Barta's bound for the XXZ model on a polyhedron of 12 triangles and 6 quadrilaterals

For 14 spins 1/2, H = Σ (−SᵢˣSⱼˣ − SᵢʸSⱼʸ + 0.5 SᵢᶻSⱼᶻ) over 30 bonds: the path 1–2–…–14, 1–6, 1–9, 2–4, 2–6, 2–9, 3–10, 3–11, 4–14, 5–7, 5–14, 6–9, 7–13, 8–10, 8–13, 11–13, 11–14, 12–14. Bound the lowest energy E with total Sᶻ = 0, and the step from E to the lowest energy with Sᶻ = 1.

Bounds are rounded outwards (lower ones down, upper ones up) unless marked “about”, and the stars' minima are rounded down. Errors and the step's range come from the printed bounds.

Every exchange element is −1/2, though the graph has odd loops, so E ≥ min Hψ/ψ for any ψ > 0 on the 3432 configurations with 7 spins down. If a counts antiparallel bonds, ψ = 1 has Hψ/ψ = 3.75 − 0.75a. As a is at most 20 and averages 30×2×7×7/(14×13) = 210/13, −11.25 ≤ E ≤ −8.365.

Take ψ = tᵃ with t = 1.16. Exchanging an antiparallel bond's spins adds −½t^(the change in a) to the diagonal energy. The worst configuration at each a:
a | configurations | down spins of the worst | Hψ/ψ
20 | 240 | {1,3,5,6,8,11,12} | −1.25 − ½(10 + 4t⁻¹ + 2t⁻² + 2t⁻³ + 2t⁻⁴) ≥ −9.911
19 | 396 | {3,4,6,7,8,9,12} | −1 − ½(4t + 6 + 2t⁻¹ + 5t⁻² + 2t⁻³) ≥ −9.681
18 | 412 | {2,3,6,7,8,11,12} | −0.75 − ½(4t² + 2t + 5 + 3t⁻¹ + 3t⁻² + t⁻³) ≥ −9.830
17 | 588 | {1,2,3,4,7,8,12} | −0.5 − ½(2t³ + 4t² + 6 + 4t⁻¹ + t⁻²) ≥ −9.848
16 | 576 | {1,3,5,6,7,11,12} | −0.25 − ½(2t⁴ + 3t² + 3t + 7 + t⁻¹) ≥ −9.751
15 | 352 | {1,3,5,6,7,10,11} | −½(2t³ + 9t² + 2t + 2) ≥ −9.777
14 | 360 | {3…7,10,11} | 0.25 − ½(4t³ + 6t² + 2t + 2) ≥ −9.069
13 | 288 | {2…7,12} | 0.5 − ½(4t⁴ + 4t³ + 2t² + 2 + t⁻²) ≥ −8.961
12 | 100 | {2…8} | 0.75 − ½(4t⁵ + 5t² + t + 1 + t⁻¹) ≥ −8.326
11 | 60 | {2,3,4,8,9,10,11} | 1 − ½(4t⁴ + 2t³ + 5t²) ≥ −7.547
10 | 36 | {1,2,3,4,9,10,11} | 1.25 − ½(4t⁴ + 2t³ + 4t²) ≥ −6.624
9 | 12 | {1…7} | 1.5 − ½(4t⁵ + 4t⁴ + t²) ≥ −6.995
8 | 12 | {1…6,9} | 1.75 − ½(4t⁵ + 2t³ + 2t²) ≥ −5.358
So E ≥ −9.911. Raising t worsens the row a = 17, and lowering it a = 20. Numerically, those values of a hold 17% and 25% of the true state's weight.

For comparison, a star of d bonds with Sᶻ = m has its lowest level at −Δ/4 − ½√((d+1)²/4 + (Δ² − 1)m²) if |m| ≤ (d − 1)/2, where Δ = 0.5 is the zz coupling. Its polarized states, at Δd/4, lie higher. H is half the sum of the stars of 3, 4 and 5 bonds around every site, with the minima −0.125 − 4/4, −0.125 − ½√(2.5² − 0.75×0.5²) and −0.125 − 6/4, so E ≥ ½(−2×1.125 − 6×1.357 − 6×1.625) = −10.071.

The eigenvector certifies −9.19414 ≤ E ≤ −9.19413. Barta's and Rayleigh's bounds, each optimized, with parameters counted after symmetry and errors relative to that upper end:
  tᵃ (1 parameter): −9.880 (7.5%) and −9.142 (0.57%)
  a factor per bond (4 parameters): −9.729 (5.8%) and −9.169 (0.27%)
  + pairs at distance 2 (9 parameters): −9.384 (2.1%) and −9.1913 (0.031%)
  + all pairs (10 parameters): −9.375 (2.0%) and −9.1913 (0.031%)
Rayleigh's best t is about 1.224, and at its unrounded value Barta's bound is about −10.8.

With 6 spins down, such functions give [−9.162, −8.9271]. So by them alone the step lies between −9.162 + 9.1913 = 0.0293 and −8.9271 + 9.375 = 0.4479. That sector's eigenvector certifies [−8.92977, −8.92976], and the two eigenvectors narrow the difference to [0.26436, 0.26438].